Glauber dynamics of the Ising ferromagnet on the pyrochlore lattice

Every site of the pyrochlore lattice (each site has 6 neighbours) has a spin + or −. A configuration's weight has a factor 4/3 per bond with equal spins. At rate 1 each site is redrawn given the rest. Bound the generator's least nonzero decay rate Δ, for all large periodic systems whose sides are multiples of 6 cells.

All bounds and ranges are rounded outwards (lower limits down, upper ones up). The percentage width comes from the printed bounds.

Dobrushin's bound. A one-site difference between two coupled copies heals at rate 1. It spreads to a neighbour no faster than its influence, the total variation by which it changes that neighbour's law. So Δ ≥ 1 − Σ influence. Throughout, outside neighbours are treated as independent, even if shared or adjacent, which only adds cases. A site's law, as one neighbour (the partner) changes, with one row for each value of its odds:
other neighbours | odds +:− without the partner | P(+) if the partner is +, − | influence (decimals rounded up)
+++++ | 1024:243 | 4096/4825, 256/337 | 0.0893
++++− | 64:27 | 256/337, 16/25 | 1008/8425
+++−− | 4:3 | 16/25, 1/2 | 7/50
++−−− | 3:4 | 1/2, 9/25 | 7/50
+−−−− | 27:64 | 9/25, 81/337 | 1008/8425
−−−−− | 243:1024 | 81/337, 729/4825 | 0.0893
Here 1 − (6·0.14) gives Δ ≥ 4/25.

Pairs. Minus the generator is a sum H of projectors hₓ = 1 − (conditional average over site x), which commute unless adjacent, so H² ≥ H + Σ{h,h′} over bonds. Also {h,h′} ≥ −c(h + h′), with c the two sites' maximal correlation given the rest. The largest distinct values:
their odds without each other | joint weights | c²
4:3, 4:3 | [[16,9], [9,9]] | 63²/(25·18·25·18) = 49/2500
So the largest c equals the largest influence, and this gains nothing on Dobrushin.

The coefficient of h may depend on the other sites, which h leaves alone. An exact check shows {h,h′} + ah + a′h′ ≥ 0 with these a, listed by the site's odds without its partner, for partner +, −:
1024:243 → 0.135, 0.081; 64:27 → 0.146, 0.11; 243:1024 → 0.081, 0.135; 4:3 → 0.148, 0.135; 27:64 → 0.11, 0.146; 3:4 → 0.135, 0.148
Over its bonds, a site's a add up to 6·0.135 = 0.81 amid ++++++; 0.081 + 5·0.146 = 0.811 amid +++++−; 2·0.11 + 4·0.148 = 0.812 amid ++++−−; 3·0.135 + 3·0.135 = 0.81 amid +++−−−; 2·0.11 + 4·0.148 = 0.812 amid ++−−−−; 0.081 + 5·0.146 = 0.811 amid +−−−−−; 6·0.135 = 0.81 amid −−−−−−. The largest possible sum is 0.812, so Δ ≥ 0.188.

Clusters. A semidefinite program shares the products in H² among the bonds and the connected sets of k sites, so that each set's Σb{h,h′} + Σah is ≥ 0 for every boundary. Then Δ ≥ 1 − Σa, summed over the sets that contain a site.
k | shapes | boundary cases | Δ ≥ (each a constant) | Δ ≥ (each a depends on the neighbours) | unknowns in the latter | seconds
2 | 1 | 21 | 0.159 | 0.191 | 12 | 0.04
3 | 2 | 161 | 0.159 | 0.212 | 57 | 0.4
4 | 3 | 881 | 0.192 | 0.222 | 125 | 8
Without the positive products of non-neighbours, k = 4 gives 0.222.

Upper bound. Δ ≤ ⟨H²⟩/⟨H⟩ for any test function. Take Σεₓuₓ, with u = 1, −1 on +, − and ε of one sign. With dₓ = hₓuₓ, the ratio is 1 + 2Σ_bonds Re(ε*ε′)⟨dd′⟩/Σ_sites |ε|²⟨d²⟩. Each average lies between its extremes over all boundary conditions of a surrounding patch:
patch | ⟨d²⟩ | ⟨dd′⟩ | Δ ≤
10 sites (0.02 s) | 0.766 to 0.891 | −0.115 to −0.09 | 0.394
14 sites (0.04 s) | 0.783 to 0.881 | −0.113 to −0.093 | 0.367
20 sites (0.5 s) | 0.806 to 0.874 | −0.112 to −0.097 | 0.335
Per cell, the last is 1 + (−24·0.097)/(4·0.874). So 0.222 ≤ Δ ≤ 0.335, a width of 34% of the upper bound.